Dicke model of 2 qubits

N = 2 qubits with Pauli matrices X, Y, Z couple to an untruncated mode through q = a + a† and y = ΣXᵢ/√N. In units of a's quantum,
H = a†a + 0.25ΣZᵢ + qy.
Enclose the ground energy E over all spin sectors, and ⟨q²⟩.

Bounds, which may include a small safety margin, are rounded outwards (lower ones down, upper ones up), and product states' energies are rounded up. Gaps come from the printed numbers.

With |A|² = A†A, a†a = |a − a†|²/4 + q²/4 − 1/2, so the commuting coordinates x = (q, y) have the potential xᵀKx/4, with K = [1, 2; 2, 0]. The qubits' splitting is Δ = 0.5. If their total spin were an oscillator (Holstein–Primakoff), the squared frequencies would be the eigenvalues of diag(1, 0.5)(K + diag(0, 0.5)), so z² − 1.25z − 1.75 = 0 and z ≈ −0.838, 2.09. A negative root means that ⟨X⟩ = 0 is unstable at large N, so there is no estimate. A product state with ⟨X⟩ = 0.992, and each mode in its best Gaussian state, gives E ≤ −2.03124. Ritz's method on 243 permutation-symmetric states about ⟨X⟩ = 0 gives E ≤ −2.03814, a gain of C ≈ 0.00690.

From below, subtract |A|²/4 for one operator A on each mode and each qubit, as if the ground state were a Gaussian in x.
For a: A = (a − a†) + 0.97q + 1.93y. Its commutator leaves (0.97 − 1)/2 = −0.015.
For a qubit: A = −icY + 2.01(X − y/√2) + (0.24q + 0.53y)/√2. Its own X has the weight 2.01 + (0.53 − 2.01)/2 = 1.27, so c = 0.5/1.27 ≈ 0.393701 makes the commutator supply 0.25Z. In the sum over the group, Σ(X − y/√N)² = N − y² and its cross terms cancel, so the group costs 2(c² + 2.01²)/4 ≤ 2.09756.
Let W's rows be the linear forms in x that end each A. What is left of K is
K + diag(0, 2.01²) − WᵀW = [0.0015, 0.0007; 0.0007, 0.0343].
That is positive semidefinite, with the nonzero pivots 0.0015, 0.034, so E ≥ −0.015 − 2.09756 = −2.11256.

With more digits, and with parts of W left out:
restriction | lower bound | gap/C | time
no x in the mode's A (adiabatic) | −2.532 | 72 | 10 ms
W diagonal | −2.586 | 79 | 10 ms
no q in the qubits' A | −2.119 | 12 | 9 ms
no y in the mode's A | −2.501 | 67 | 10 ms
no restriction | −2.09397 | 8.1 | 10 ms

Re-optimized squares give H + 0.05q² ≥ −1.7292 and H − 0.05q² ≥ −2.62981. Subtracting E ≤ −2.03814 and dividing shows 6.1788 ≤ ⟨q²⟩ ≤ 11.8334 in the ground state, where a's vacuum has 1.

With one thing changed, and C taken afresh in each row:
change | product state's ⟨X⟩ | its energy | oscillator estimate | E | gap/C
mode–qubit couplings × 0.25 | 0 | −0.50000 | −0.55052 | [−0.54598, −0.54533] | 0.014
× 0.5 | 0.866 | −0.624 | unstable | [−0.755, −0.733] | 0.20
× 0.75 | 0.975 | −1.180 | unstable | [−1.272, −1.213] | 1.8
× 1.5 | 0.998 | −4.5136 | unstable | [−4.5474, −4.5147] | 30
× 2 | 1 | −7.9999 | unstable | [−8.0283, −8.0080] | 2.5
each N × 4 | 0.992 | −8.1249 | unstable | [−8.1612, −8.1283] | 9.7
each N × 20 | 0.992 | −40.6249 | unstable | [−40.6564, −40.6281] | 8.8